Density-matrix conditions for a 12-site piece of the triangular lattice in the Hubbard model

The sites, with one orbital each, lie on a triangular grid:

 1   2           3
   4   5   6       7
         8   9  10
              11  12

The 17 nearest-neighbour bonds are 1–2, 4–5–6, 8–9–10–11–12, 1–4, 2–4, 2–5, 3–7, 5–8, 6–8, 6–9, 7–10, 9–11 and 10–12. The Hamiltonian is H = −t Σ hᵢⱼ + U Σ nᵢ↑nᵢ↓, where hᵢⱼ = Σσ (c†ᵢσ cⱼσ + h.c.) hops along a bond. Here t = 1 and U = 4, so energies are in units of t.

We bound E₀, the lowest energy of this finite lattice model with 11 electrons and any spin, by minimizing ⟨H⟩ under conditions that every two-electron density matrix obeys. The dual solutions are verified in interval arithmetic.

Bounds are rounded outwards (lower ones down, upper ones up). Gaps, gains and their percentages come from the printed numbers.

The one-electron levels are −3.191, −2.635, −1.766, −1.026, 0, 0.537, 0.723, 1 (twice), 1.406, 1.746 and 2.207, so 11 free electrons leave an open shell, with one in the orbital at 0.537. The best determinant found gives E₀ ≤ −7.954 and a Lanczos vector of spin 1/2 over 731,808 determinants gives E₀ ≤ −9.400, a correlation energy of 1.446.

Averaged over spin rotations and the four permutations of the sites that preserve H, the one- and two-electron density matrices have 2967 distinct entries, which fix ⟨H⟩ and are tied by ⟨Σnᵢ⟩ = 11 and ⟨c†c(Σnᵢ − 11)⟩ = 0. Condition D asks for ⟨A†A⟩ ≥ 0 for every combination A of products cc, which gives blocks of 78 singlet and 66 triplet pairs. Alone, it lets all 55 electron pairs take the ground state of two electrons with the one-body terms divided by 10. That energy is at least −0.5918 for a singlet and −0.5827 for a triplet, so E₀ ≥ 55×(−0.5918) = −32.5490. This puts 8.88 electrons in one orbital.

Q does the same for c†c†, and G for c†c less a constant, with 144 charge and 144 spin operators. T1 and T2 ask for ⟨A†A + AA†⟩ ≥ 0 with A made of ccc or of c†cc, in which three-electron terms cancel. Here their terms lie on at most two sites or on one of the 24 connected triples. Symmetry splits the blocks further.

conditions | largest block | seconds | E₀ ≥ | gap/correlation energy
DQ | 57 | 7.5 | −13.076 | 254%
DG | 102 | 11 | −10.571 | 81%
DQG | 102 | 13 | −10.420 | 71%
DQG + T1 | 122 | 18 | −10.165 | 53%
DQG + T2 terms within a bond | 102 | 14 | −10.415 | 70%
DQG + T2 terms on any two sites | 286 | 23 | −10.173 | 53%
DQG + T1 + T2 | 376 | 42 | −9.874 | 33%

The optima found violate the missing conditions by these lowest eigenvalues, for A with a unit vector of coefficients over distinct products of spin orbitals.

optimum | Q (singlet, triplet) | G (charge, spin) | T1 (spin ½, 3/2) | T2 (spin ½, 3/2)
D | −4.3, −4.3 | −17, −40 | −3.4, −2.6 | −20, −19
DQ | imposed | −0.51, −0.60 | −0.10, −0.053 | −0.64, −0.62
DG | −0.088, −0.015 | imposed | −0.057, −0.018 | −0.065, −0.039
DQG | imposed | imposed | −0.040, −0.026 | −0.051, −0.047
DQG + T1 | imposed | imposed | imposed | −0.026, −0.038

A most violated T2 operator at the DQG optimum has 0.5%, 68.6% and 30.9% of its weight on one, two and three sites. Of the 0.546 that T1 and T2 gain together, T1 alone brings 47% and T2 within bonds 1%. Taking one block out of DQG lowers its unrounded bound by 0.384 for G's spin block, 0.272 for D's singlets, 0.116 for Q's singlets, 0.084 for G's charge block, 0.003 for Q's triplets and 0.001 for D's triplets. Some of the uncertified optimal moments compare with the symmetry-averaged trial state's as follows.

moment | DQ | DQG | all five | trial state
⟨n₁⟩ | 0.948 | 0.956 | 0.968 | 0.982
⟨n₂⟩ | 0.875 | 0.869 | 0.865 | 0.768
⟨n₃⟩ | 0.978 | 0.980 | 0.989 | 1.018
⟨n₅⟩ | 0.934 | 0.929 | 0.921 | 0.856
⟨n₆⟩ | 0.879 | 0.862 | 0.841 | 0.794
⟨n₁↑n₁↓⟩ | 0.028 | 0.054 | 0.064 | 0.072
⟨n₂↑n₂↓⟩ | 0.014 | 0.052 | 0.067 | 0.062
⟨n₃↑n₃↓⟩ | 0.037 | 0.061 | 0.067 | 0.078
⟨n₅↑n₅↓⟩ | 0.037 | 0.077 | 0.095 | 0.105
⟨n₆↑n₆↓⟩ | 0.015 | 0.055 | 0.063 | 0.065
⟨h₁₂⟩ | 0.840 | 0.764 | 0.727 | 0.642
⟨h₂₄⟩ | 1.004 | 0.905 | 0.919 | 1.315
⟨h₂₅⟩ | 0.696 | 0.712 | 0.747 | 0.787
⟨h₃₇⟩ | 1.486 | 1.224 | 1.225 | 1.175
⟨h₅₆⟩ | 0.719 | 0.698 | 0.704 | 0.755
⟨S₁·S₂⟩ | −0.436 | −0.205 | −0.186 | −0.074
⟨S₂·S₄⟩ | −0.602 | −0.194 | −0.189 | −0.335
⟨S₂·S₅⟩ | −0.236 | −0.142 | −0.162 | −0.085
⟨S₃·S₇⟩ | −1.194 | −0.498 | −0.483 | −0.454
natural occupation 5 | 1.633 | 1.378 | 1.330 | 1.294
natural occupation 6 | 0.420 | 0.589 | 0.646 | 0.988
natural occupation 7 | 0.373 | 0.484 | 0.534 | 0.672

As the electron number N varies, the first three rungs give these lower bounds.

N | best determinant | trial spin | E₀ ≤ | DQ | DG | DQG | last gap/correlation energy
7 | −12.492 | 1/2 | −13.583 | −15.041 | −13.759 | −13.705 | 11%
8 | −12.057 | 0 | −13.491 | −15.530 | −13.858 | −13.723 | 16%
9 | −11.224 | 1/2 | −12.726 | −15.319 | −13.314 | −13.187 | 31%
10 | −9.699 | 0 | −11.369 | −14.515 | −12.225 | −12.083 | 43%
11 | −7.954 | 1/2 | −9.400 | −13.076 | −10.571 | −10.420 | 71%
12 | −6.230 | 0 | −7.326 | −10.936 | −8.512 | −8.267 | 86%
13 | −3.535 | 1/2 | −4.602 | −7.861 | −6.054 | −5.573 | 91%